Is there a gap in a chain that penalizes one entangled pair state?

Each site of an infinite chain has the states |0⟩, |1⟩, |2⟩, |3⟩, and H = Σhᵢ, where hᵢ acts on 2 consecutive sites as P₁, the projector on
P₁: |01⟩ − 2|13⟩ + 3|22⟩ + 3|30⟩
Bound Δ, the infimum of the positive spectrum over all finite defects and domain walls between zero-energy states.

All bounds are rounded outwards (lower ones down, upper ones up). The percentage width comes from the printed bounds, as does the percentage after “at least”, which is rounded down.

Up to period 3, the repeating patterns on which no term acts are 0, 1, 3, 02, 12, 23, 002, 021, 031, 032, 112, 123 and 233.

Upper bounds. H maps a finite defect in such patterns only to other shapes and positions of it, and any positive level among these is at least Δ (z is the Bloch phase per step, tried at ±1). A search of hundreds of defects for low levels gave these examples:
- …000 1 333…, …000 22 333… and …000 30 333… form a closed class, which travels in steps of 1. On it 23H = [[5−2z−2z⁻¹,3−6z⁻¹,3−6z⁻¹], [3−6z,9,9], [3−6z,9,9]]. At z = 1 there are 2 zero modes, and the next level is 19/23.
- …333 0 111…, …333 13 111… and …333 22 111… form a closed class, which travels in steps of 1. On it 23H = [[10+3z+3z⁻¹,−6−2z⁻¹,9+3z⁻¹], [−6−2z,4,−6], [9+3z,−6,9]]. At z = −1 there are 2 zero modes, and the next level is 17/23.
- …111 3 000…, …111 01 000… and …111 22 000… form a closed class, which travels in steps of 1. On it 23H = [[13−6z−6z⁻¹,−2+3z⁻¹,−6+9z⁻¹], [−2+3z,1,3], [−6+9z,3,9]]. At z = 1 there are 2 zero modes, and the next level is 11/23.
- …1212 2020… reaches more than 1000 shapes. Keeping 3, 10, 40, 200, 1000 of them, always adding the narrowest neighbour (widths up to 2, 3, 8, 35, 168), and minimizing ⟨H²⟩/⟨H⟩, which ignores zero modes, gives Δ ≤ 0.740, 0.463, 0.373, 0.3499, 0.34793.

On 3 sites, h₁+h₂ splits the strings on which it acts into connected classes:
001 013 022 030 133 223 303: [[1,−2,3,3,0,0,0], [−2,5,−6,−6,−2,3,3], [3,−6,9,9,0,0,0], [3,−6,9,9,0,0,0], [0,−2,0,0,4,−6,−6], [0,3,0,0,−6,9,9], [0,3,0,0,−6,9,9]]/23, eigenvalues 0 (×5), 21/23, 25/23
010 101 113 122 130 220 300: [[1,0,0,0,−2,3,3], [0,1,−2,3,3,0,0], [0,−2,4,−6,−6,0,0], [0,3,−6,9,9,0,0], [−2,3,−6,9,13,−6,−6], [3,0,0,0,−6,9,9], [3,0,0,0,−6,9,9]]/23, eigenvalues 0 (×5), 17/23, 29/23
011 131 221 301 313 322 330: [[1,−2,3,3,0,0,0], [−2,4,−6,−6,0,0,0], [3,−6,9,9,0,0,0], [3,−6,9,10,−2,3,3], [0,0,0,−2,4,−6,−6], [0,0,0,3,−6,9,9], [0,0,0,3,−6,9,9]]/23, eigenvalues 0 (×5), 20/23, 26/23
012 132 201 213 222 230 302: [[1,−2,0,0,3,0,3], [−2,4,0,0,−6,0,−6], [0,0,1,−2,3,3,0], [0,0,−2,4,−6,−6,0], [3,−6,3,−6,18,9,9], [0,0,3,−6,9,9,0], [3,−6,0,0,9,0,9]]/23, eigenvalues 0 (×5), 14/23, 32/23

A short certificate, checked exactly, is M = {h₁,h₂} + (9/23)h₁ + (9/23)h₂ ≥ 0, with h² = h. The anticommutators have total weight 1 at distance 1, as in H², and farther terms commute and have products ≥ 0. So the translates of M add up to at most H² − (5/23)H, and Δ ≥ 5/23. On each class of connected states on which a term acts, M is
001 013 022 030 133 223 303: eigenvalues 0 (×5), 147/529, 275/529
010 101 113 122 130 220 300: eigenvalues 0 (×5), 51/529, 435/529
011 131 221 301 313 322 330: eigenvalues 0 (×5), 120/529, 312/529
012 132 201 213 222 230 302: eigenvalues 0 (×6), 576/529

Lower bounds. Let εₘ be the least nonzero level of m consecutive terms with open ends. Terms more than 1 apart commute, so their products are ≥ 0, and ‖h‖ ≤ 1. Squaring the block and adding its translates, as Knabe did, then gives Δ ≥ (mεₘ − 1)/(m − 1). Gosset and Mozgunov's weights j(m + 1 − j) on the terms give (35/32)(ε₅ − 1/7) at m = 5. More flexibly, a semidefinite program makes Σᵢⱼhᵢhⱼ/(m − |i − j|) − γΣhᵢ/m + Y⊗1 − 1⊗Y ≥ 0 on the block, where Y acts on the excited states of m − 1 terms, within each class of strings that they connect. Over all translates Y cancels and only distant products are missing, so H² ≥ γH and Δ ≥ γ.
m | largest matrix | εₘ ≥ | in the class of | Knabe | Gosset–Mozgunov | unknowns in Y | γ | seconds
2 | 7 | 14/23 | 012 | 5/23 | 5/23 | 1 | 0.217 | 0.01
3 | 28 | 0.5196 | 0010 | 0.2794 | 0.305 | 12 | 0.34730 | 0.04
4 | 58 | 0.4570 | 01202 | 0.276 | 0.305 | 138 | 0.34782 | 0.2
5 | 232 | 0.4314 | 010202 | 0.289 | 0.315 | 1660 | 0.34782 | 2

What mattered at m = 5. Each version of that inequality is limited by a worst block state (uncertified), whose products at distance 0, 1, … add up to about the best γ, in units of its energy. With Y = 0 it has 8.6, 25.0, 32.8, 25.0, 8.6% of its energy on successive terms (averaged over degenerate states), whereas Y forces equal shares.
version | products by distance | γ
Y = 0 | 1.000, −0.711, ≈0, ≈0, ≈0 | 0.289
no products beyond distance 1 | 1.000, −0.679 | 0.321
full | 1.000, −0.652, ≈0, ≈0, ≈0 | 0.34782

So 0.34782 ≤ Δ ≤ 0.34793, a width of 0.032% of the upper bound. The level ε₅ exceeds Δ by at least 23%.